Binary alloy on the square lattice, with V₁, V₂ and V₃

The infinite square lattice consists of the integer points (x, y), with metric R² = x² + y². Each site has an occupation n = 0 or 1, and H = Σ V nᵢnⱼ, counting each pair once, with couplings labelled by symmetry class. A solute atom has n = 1, and a host atom n = 0.

class | R² | example | pairs per site
1 | 1 | (0,0) to (1,0) | 2
2 | 2 | (0,0) to (1,1) | 2
3 | 4 | (0,0) to (2,0) | 2

Bound the least energy per site E₀ at each concentration θ from 0 to 1/2, for (V₁, V₂, V₃) = (5, 3, 1), (5, 2, 1), (6, 3, 1), (3, 2, 1), (12, 5, 1), (6, 4, 1), (12, 6, 7), (4, 3, 2) and (10, 5, 4).

With spatial averages θ = ⟨n⟩ and P = ⟨nᵢnⱼ⟩, the energy per site is E = 2V₁P₁ + 2V₂P₂ + 2V₃P₃. An inequality that holds in every state of a small cluster can be averaged over all the cluster's symmetry images. That makes it a linear constraint on these moments in any configuration, periodic or not. Below, a, b, c, … are the values on a cluster's sites, in order, and brackets give the classes of their pairs. Coexisting domains of two structures attain the chord between their points (θ, E). Kanamori's method proves a chord to be E₀ by writing E minus the chord as a sum of nonnegative terms.

For (5, 3, 1), E = 10P₁ + 6P₂ + 2P₃. A search of periodic cells suggests these structures, with moments (θ, P₁, P₂, P₃):
I: the pure host; (0, 0, 0, 0); E = 0
II: solute atoms only where 2x − y ≡ 0 mod 5 (5-site √5×√5 cell); (1/5, 0, 0, 0); E = 0
III: solute atoms only where 2x + y ≡ 0 mod 4 (4-site cell); (1/4, 0, 0, 1/8); E = 1/4
IV: solute atoms only where x − y ≡ 0 mod 3 (3-site cell); (1/3, 0, 1/6, 0); E = 1
V: solute atoms only where 2x − y ≡ 0, 1 mod 5 (5-site √5×√5 cell); (2/5, 1/10, 1/10, 1/10); E = 9/5
VI: solute atoms only where 2x + y ≡ 0, 1 mod 4 (4-site cell); (1/2, 1/8, 1/4, 1/4); E = 13/4

Chord I–II is exact, as E = 10P₁ + 6P₂ + 2P₃ ≥ 0.
On the centred square a (0,−1), b (−1,0), c (0,0), d (1,0), e (0,1) [ac, bc, cd, ce in class 1; ab, ad, be, de in 2; ae, bd in 3], the integer N = a+b+c+d+e has ⟨N⟩ = 5θ and ⟨N²⟩ = 5θ + 8P₁ + 8P₂ + 4P₃, so (N−1)(N−2) ≥ 0 gives L₁ = 1 − 5θ + 4P₁ + 4P₂ + 2P₃ ≥ 0.
Chord II–III is exact, as E − (5θ − 1) = L₁ + 6P₁ + 2P₂ ≥ 0.
On the square a (0,0), b (1,0), c (0,1), d (1,1) [ab, ac, bd, cd in 1; ad, bc in 2], N = a+b+c+d has ⟨N⟩ = 4θ and ⟨N²⟩ = 4θ + 8P₁ + 4P₂, so (N−1)(N−2) ≥ 0 gives L₂ = 1 − 4θ + 4P₁ + 2P₂ ≥ 0.
Chord III–IV is exact, as E − (9θ − 2) = L₁ + L₂ + 2P₁ ≥ 0.
On the sites of L₁, N = a+b+2c+d+e has ⟨N⟩ = 6θ and ⟨N²⟩ = 8θ + 16P₁ + 8P₂ + 4P₃, so (N−2)(N−3) ≥ 0 gives L₃ = 3 − 11θ + 8P₁ + 4P₂ + 2P₃ ≥ 0.
Chord IV–V is exact, as E − (12θ − 3) = (1/2)L₁ + L₂ + (1/2)L₃ ≥ 0.
On the sites of L₁, N = a+b+c+d+e has ⟨N⟩ = 5θ and ⟨N²⟩ = 5θ + 8P₁ + 8P₂ + 4P₃, so (N−2)(N−3) ≥ 0 gives L₄ = 3 − 10θ + 4P₁ + 4P₂ + 2P₃ ≥ 0.
Chord V–VI is exact, as E − ((29/2)θ − 4) = L₂ + (1/2)L₃ + (1/2)L₄ ≥ 0.

The formation energies E − 18θ are −18/5 (II), −17/4 (III), −5 (IV), −27/5 (V) and −23/4 (VI). A linear program at fixed θ also bounds E₀, starting from the range that the one-site moment leaves each term alone (Fréchet's inequalities). The table gives its bound at the θ of II, III, IV, V and VI as larger clusters are admitted, and the worst gap there, relative to the 5/4 by which VI beats a random arrangement with the same θ, which has E = 9/2.

θ | 1/5 | 1/4 | 1/3 | 2/5 | 1/2 | gap
each term alone (Fréchet) | 0 | 0 | 0 | 0 | 0 | 260%
plus L on ≤ 4 sites | 0 | 0 | 5/6 | 3/2 | 5/2 | 60%
plus L on ≤ 5 sites | 0 | 1/4 | 1 | 9/5 | 13/4 | 0

For (5, 2, 1), E = 10P₁ + 4P₂ + 2P₃. The candidates are:
I: θ = 0, E = 0
II: θ = 1/5, E = 0
IV: θ = 1/3, E = 2/3
VI: θ = 1/2, E = 11/4

Chord I–II is exact, as E = 10P₁ + 4P₂ + 2P₃ ≥ 0.
Chord II–IV is exact, as E − (5θ − 1) = L₁ + 6P₁ ≥ 0.
On (0,0), (1,0), (2,0) [ab, bc in 1; ac in 3], (a+b+c−1)(a+b+c−2) ≥ 0 gives L₅ = 1 − 3θ + 2P₁ + P₃ ≥ 0.
Chord IV–VI is exact, as E − ((25/2)θ − 7/2) = L₂ + (1/2)L₃ + L₅ ≥ 0.
The formation energies E − 16θ are −16/5 (II), −14/3 (IV) and −21/4 (VI). At θ = 1/2 the linear program's bound, with Fréchet's inequalities always kept, drops from 11/4 to 5/2 without L₂ and 5/2 without L₅. No other single L matters there.

For (6, 3, 1), E = 12P₁ + 6P₂ + 2P₃. The candidates are:
I: θ = 0, E = 0
II: θ = 1/5, E = 0
III: θ = 1/4, E = 1/4
IV: θ = 1/3, E = 1
VI: θ = 1/2, E = 7/2

Chord I–II is exact, as E = 12P₁ + 6P₂ + 2P₃ ≥ 0.
Chord II–III is exact, as E − (5θ − 1) = L₁ + 8P₁ + 2P₂ ≥ 0.
Chord III–IV is exact, as E − (9θ − 2) = L₁ + L₂ + 4P₁ ≥ 0.
Chord IV–VI is exact, as E − (15θ − 4) = L₂ + L₃ ≥ 0.
The formation energies E − 20θ are −4 (II), −19/4 (III), −17/3 (IV) and −13/2 (VI). At θ = 1/2 the linear program's bound drops from 7/2 to 13/4 without L₂. No other single L matters there.

For (3, 2, 1), E = 6P₁ + 4P₂ + 2P₃. The candidates are:
I: θ = 0, E = 0
II: θ = 1/5, E = 0
IV: θ = 1/3, E = 2/3
V: θ = 2/5, E = 6/5
VI: θ = 1/2, E = 9/4

Chord I–II is exact, as E = 6P₁ + 4P₂ + 2P₃ ≥ 0.
Chord II–IV is exact, as E − (5θ − 1) = L₁ + 2P₁ ≥ 0.
Chord IV–V is exact, as E − (8θ − 2) = (1/2)L₁ + (1/2)L₃ ≥ 0.
Chord V–VI is exact, as E − ((21/2)θ − 3) = (1/2)L₃ + (1/2)L₄ ≥ 0.
The formation energies E − 12θ are −12/5 (II), −10/3 (IV), −18/5 (V) and −15/4 (VI). At θ = 1/2 the linear program's bound drops from 9/4 to 2 without L₄. No other single L matters there.

For (12, 5, 1), E = 24P₁ + 10P₂ + 2P₃. The candidates are:
I: θ = 0, E = 0
II: θ = 1/5, E = 0
III: θ = 1/4, E = 1/4
IV: θ = 1/3, E = 5/3
VII: solute atoms only where x + y ≡ 0 mod 2 (2-site √2×√2 cell); (1/2, 0, 1/2, 1/2); E = 6

Chord I–II is exact, as E = 24P₁ + 10P₂ + 2P₃ ≥ 0.
Chord II–III is exact, as E − (5θ − 1) = L₁ + 20P₁ + 6P₂ ≥ 0.
Chord III–IV is exact, as E − (17θ − 4) = L₁ + 3L₂ + 8P₁ ≥ 0.
Chord IV–VII is exact, as E − (26θ − 7) = 5L₂ + 2L₅ ≥ 0.
The formation energies E − 36θ are −36/5 (II), −35/4 (III), −31/3 (IV) and −12 (VII). At θ = 1/2 the linear program's bound drops from 6 to 19/4 without L₂ and 11/2 without L₅. No other single L matters there.

For (6, 4, 1), E = 12P₁ + 8P₂ + 2P₃. The candidates are:
I: θ = 0, E = 0
II: θ = 1/5, E = 0
III: θ = 1/4, E = 1/4
V: θ = 2/5, E = 11/5
VIII: solute atoms only where y ≡ 0 mod 2 (2-site cell); (1/2, 1/4, 0, 1/2); E = 4

Chord I–II is exact, as E = 12P₁ + 8P₂ + 2P₃ ≥ 0.
Chord II–III is exact, as E − (5θ − 1) = L₁ + 8P₁ + 4P₂ ≥ 0.
Chord III–V is exact, as E − (13θ − 3) = L₁ + 2L₂ ≥ 0.
Chord V–VIII is exact, as E − (18θ − 5) = 2L₂ + L₄ ≥ 0.
The formation energies E − 22θ are −22/5 (II), −21/4 (III), −33/5 (V) and −7 (VIII). At θ = 1/2 the linear program's bound drops from 4 to 7/2 without L₂ and 7/2 without L₄. No other single L matters there.

For (12, 6, 7), E = 24P₁ + 12P₂ + 14P₃. The candidates are:
I: θ = 0, E = 0
II: θ = 1/5, E = 0
IV: θ = 1/3, E = 2
IX: solute atoms only where 6x − y ≡ 0, 1, 4, 5, 8, 11 mod 14 (14-site cell); (3/7, 1/7, 5/28, 0); E = 39/7
X: solute atoms only where x − y ≡ 0, 1 mod 4 (4-site cell); (1/2, 1/4, 1/4, 0); E = 9

Chord I–II is exact, as E = 24P₁ + 12P₂ + 14P₃ ≥ 0.
Chord II–IV is exact, as E − (15θ − 3) = 3L₁ + 12P₁ + 8P₃ ≥ 0.
On a (0,0), b (1,0), c (2,0), d (0,1), e (1,1), f (2,1), g (1,2), add these lines, whose means follow the arrows:
  g − 2(a + b + c + d + e + f) → −11θ
  ab + ad + bc + be + cf + de + ef → 7P₁
  ae + bd + bf + ce → 4P₂
  2ac + df → 3P₃
  af + cd − (ag + cg) → 0, in a further class 4, with R² = 5
Over 2⁷ states the least sum is −3, so L₆ = 3 − 11θ + 7P₁ + 4P₂ + 3P₃ ≥ 0.
Chord IV–IX is exact, as E − ((75/2)θ − 21/2) = (3/2)L₅ + 3L₆ + (7/2)P₃ ≥ 0.
Chord IX–X is exact, as E − (48θ − 15) = 3L₄ + 6L₅ + 2P₃ ≥ 0.
The formation energies E − 50θ are −10 (II), −44/3 (IV), −111/7 (IX) and −16 (X). At θ = 3/7 the linear program's bound drops from 39/7 to 36/7 without L₅. No other single L matters there.

For (4, 3, 2), E = 8P₁ + 6P₂ + 4P₃. The candidates are:
I: θ = 0, E = 0
II: θ = 1/5, E = 0
IV: θ = 1/3, E = 1
V: θ = 2/5, E = 9/5
IX: θ = 3/7, E = 31/14
VI: θ = 1/2, E = 7/2

Chord I–II is exact, as E = 8P₁ + 6P₂ + 4P₃ ≥ 0.
Chord II–IV is exact, as E − ((15/2)θ − 3/2) = (3/2)L₁ + 2P₁ + P₃ ≥ 0.
On a (0,0), b (1,0), c (2,0), d (0,1), e (1,1), f (2,1), g (0,2), k (1,2), l (2,2), add:
  −2(a + b + c + d + f + g + k + l) − 3e → −19θ
  ab + ad + bc + be + cf + de + dg + ef + ek + fl + gk + kl → 12P₁
  ae + bd + bf + ce + dk + eg + el + fk → 8P₂
  ac + ag + bk + cl + df + gl → 6P₃
Over 2⁹ states the least sum is −5, so L₇ = 5 − 19θ + 12P₁ + 8P₂ + 6P₃ ≥ 0.
Chord IV–V is exact, as E − (12θ − 3) = (1/2)L₁ + (1/2)L₇ ≥ 0.
Chord V–IX is exact, as E − ((29/2)θ − 4) = (1/2)L₄ + (1/2)L₇ ≥ 0.
Chord IX–VI is exact, as E − (18θ − 11/2) = (3/2)L₄ + L₅ ≥ 0.
The formation energies E − 18θ are −18/5 (II), −5 (IV), −27/5 (V), −11/2 (IX) and −11/2 (VI). At θ = 3/7 the linear program's bound drops from 31/14 to 15/7 without L₄. No other single L matters there.

For (10, 5, 4), E = 20P₁ + 10P₂ + 8P₃. The candidates are:
I: θ = 0, E = 0
II: θ = 1/5, E = 0
IV: θ = 1/3, E = 5/3
IX: θ = 3/7, E = 65/14
VI: θ = 1/2, E = 7

Chord I–II is exact, as E = 20P₁ + 10P₂ + 8P₃ ≥ 0.
Chord II–IV is exact, as E − ((25/2)θ − 5/2) = (5/2)L₁ + 10P₁ + 3P₃ ≥ 0.
On the sites of L₇, add:
  −2(a + c + g + l) − 3(b + d + f + k) − 5e → −25θ
  2(be + de + ef + ek) + ab + ad + bc + cf + dg + fl + gk + kl → 16P₁
  ae + bd + bf + ce + dk + eg + el + fk → 8P₂
  ac + ag + bk + cl + df + gl → 6P₃
Over 2⁹ states the least sum is −7, so L₈ = 7 − 25θ + 16P₁ + 8P₂ + 6P₃ ≥ 0.
Chord IV–IX is exact, as E − ((125/4)θ − 35/4) = (5/4)L₈ + (1/2)P₃ ≥ 0.
Chord IX–VI is exact, as E − (33θ − 19/2) = (1/2)L₄ + L₅ + L₈ ≥ 0.
The formation energies E − 38θ are −38/5 (II), −11 (IV), −163/14 (IX) and −12 (VI).

The searches whose results were kept took 0.4 s.